Rydberg blockade on a 20-site patch of the triangular lattice, at detuning Δ = 1

20 atoms sit on a triangular grid of spacing 1 (dots are empty):
 1   .   .   .   .   .   .   .   .
   2   .   .   .   .   .   .   .   .
 .   3   .   4   .   .   .   .   .
   .   5   6   7   8   .   .   .   .
 .   .   .   .   9  10   .   .   .
   .   .   .  11  12   .   .   .   .
 .   .   .   .  13  14  15  16   .
   .   .   .   .   .  17   .  18   .
 .   .   .   .   .   .   .   .  19
   .   .   .   .   .   .   .   .  20
A radius of 1.9 blockades 42 pairs. No such pair may be doubly excited. In units of half the Rabi frequency, H = −Σ σˣᵢ − Δk on the allowed configurations, where k counts excited atoms and Δ = 1. Bound the lowest energy E₀.

Bounds, including those on Hψ/ψ, ⟨k⟩ and the cliques' levels, are rounded outwards (lower ones down, upper ones up). Widths come from the printed bounds.

Keeping the blockade only inside the cliques {1,2}, {3,5,6}, {4,7,8}, {9,10,11,12}, {13,14,17}, {15,16,18}, {19,20} enlarges the space, which can only lower the energy. Each clique is then a superatom whose drive grows as √size, with lowest level −(1 + √(1 + 4×4))/2 > −2.562, −(1 + √(1 + 4×3))/2 > −2.303 and −(1 + √(1 + 4×2))/2 = −2, so E₀ ≥ −2.562 − 4×2.303 − 2×2 = −15.774.

Off-diagonal elements are ≤ 0, so E₀ ≥ min Hψ/ψ for any ψ > 0 (Barta). The N(k) configurations with k excitations leave at most F(k) atoms free to be excited. Take ψ = 0.77ᵏ. Then Hψ/ψ (last column) is lowest for an excited set that leaves the most free:
k | N | such a set | its free atoms | F | −k/0.77 − k − 0.77F ≥
0 | 1 | {} | {1…20} | 20 | −15.4
1 | 20 | {1} | {3…20} | 18 | −16.16
2 | 148 | {1,20} | {3…18} | 16 | −16.92
3 | 522 | {1,3,20} | {4,7…18} | 13 | −16.91
4 | 929 | {1,3,4,20} | {9…18} | 10 | −16.9
5 | 798 | {1,3,4,18,20} | {9…14,17} | 7 | −16.89
6 | 275 | {1,3,4,17,18,20} | {9,10,11,12} | 4 | −16.88
7 | 20 | {1,3,4,9,14,16,19} | {} | 0 | −16.1
So this ψ gives E₀ ≥ −16.92. From above, ψ = 0.8ᵏ weights the rows by N×0.64ᵏ ≈ 1, 12.8, 60.6, 137, 156, 85.7, 18.9, 0.880. The unrounded weights give ⟨k⟩ ≥ 3.631, so E₀ ≤ −(1 + 2/0.8)⟨k⟩ ≤ −12.70.

Now let ψ be any function of k. Barta gives E₀ ≥ −16.84 if every ratio r(k) = ψ(k+1)/ψ(k) has F(k)r(k) ≤ 16.84 − k − k/r(k−1). Rounding each down:
  r(0) = 16.84/20 → 0.842
  r(1) = (16.84 − 1 − 1/0.842)/18 → 0.814
  r(2) = (16.84 − 2 − 2/0.814)/16 → 0.773
  r(3) = (16.84 − 3 − 3/0.773)/13 → 0.766
  r(4) = (16.84 − 4 − 4/0.766)/10 → 0.761
  r(5) = (16.84 − 5 − 5/0.761)/7 → 0.752
  r(6) = (16.84 − 6 − 6/0.752)/4 → 0.715
and finally 16.84 − 7 − 7/0.715 ≈ 0.050 ≥ 0. This is a tridiagonal eigenproblem with squared off-diagonals (k+1)F(k) = 20, 36, 48, 52, 50, 42, 28. Rayleigh's upper bound replaces F(k) by its mean (k+1)N(k+1)/N(k), giving 20, 2²×148/20 ≈ 29.6, 3²×522/148 ≈ 31.7, 4²×929/522 ≈ 28.5, 5²×798/929 ≈ 21.5, 6²×275/798 ≈ 12.4, 7²×20/275 ≈ 3.56.

Or each excited atom brings its own factor:
atoms | neighbours | factor | true occupation ≈
1, 20 | 1: {2} | 1.01 | 0.58
2, 19 | 2: {1,3} | 0.97 | 0.10
3, 18 | 3: {2,5,6} | 0.94 | 0.39
5, 16 | 5: {3,4,6} | 0.66 | 0.14
4, 17 | 4: {5,6,7,8} | 0.94 | 0.29
6, 15 | 6: {3,4,5,7,9} | 0.66 | 0.07
8, 13 | 8: {4,7,9,10,12} | 0.66 | 0.16
7, 14 | 7: {4,6,8,9,10,11} | 0.66 | 0.08
10, 11 | 10: {7,8,9,11,12,14} | 0.66 | 0.15
9, 12 | 9: {6,7,8,10,11,12,13} | 0.66 | 0.08
Of the 2713 configurations, none is worse than the first of these three:
  {1,3,4,10,13,15,19} excited, none free: −7 − 1/1.01 − 2/0.94 − 3/0.66 − 1/0.97 ≥ −15.695
  {1,3,4,10,13,16,19} excited, none free: −7 − 1/1.01 − 2/0.94 − 3/0.66 − 1/0.97 ≥ −15.695
  {1,3,4,9,14,16,19} excited, none free: −7 − 1/1.01 − 2/0.94 − 3/0.66 − 1/0.97 ≥ −15.695
So E₀ ≥ −15.695, against −16.92 with one factor.

Barta's and Rayleigh's bounds, each optimized separately, with parameters counted after symmetry and widths relative to the 6.2492 that driving provably gains below −7:
  ψ(k), from the two tridiagonal eigenvalues (7 parameters): [−16.8324, −12.7481], 65%
  a factor per excited atom (10 parameters): [−15.6750, −13.1015], 41%
  × a function of k (16 parameters): [−15.1246, −13.1206], 32%
  × a factor per free atom (25 parameters, 0.1 s): [−13.6679, −13.2303], 7.0%
  × pair factors at distance 2 in the blockade graph (42 parameters, 0.4 s): [−13.4519, −13.2391], 3.4%
  eigenvector (all 2713 configurations): [−13.2493, −13.2492]

Eigenvectors also give E₀ ≥ −12.2779 at Δ = 0.75 and −14.3197 at 1.25. By concavity in Δ, the ground state's ⟨k⟩ lies between 4(13.2492 − 12.2779) = 3.8852 and 4(14.3197 − 13.2492) = 4.282.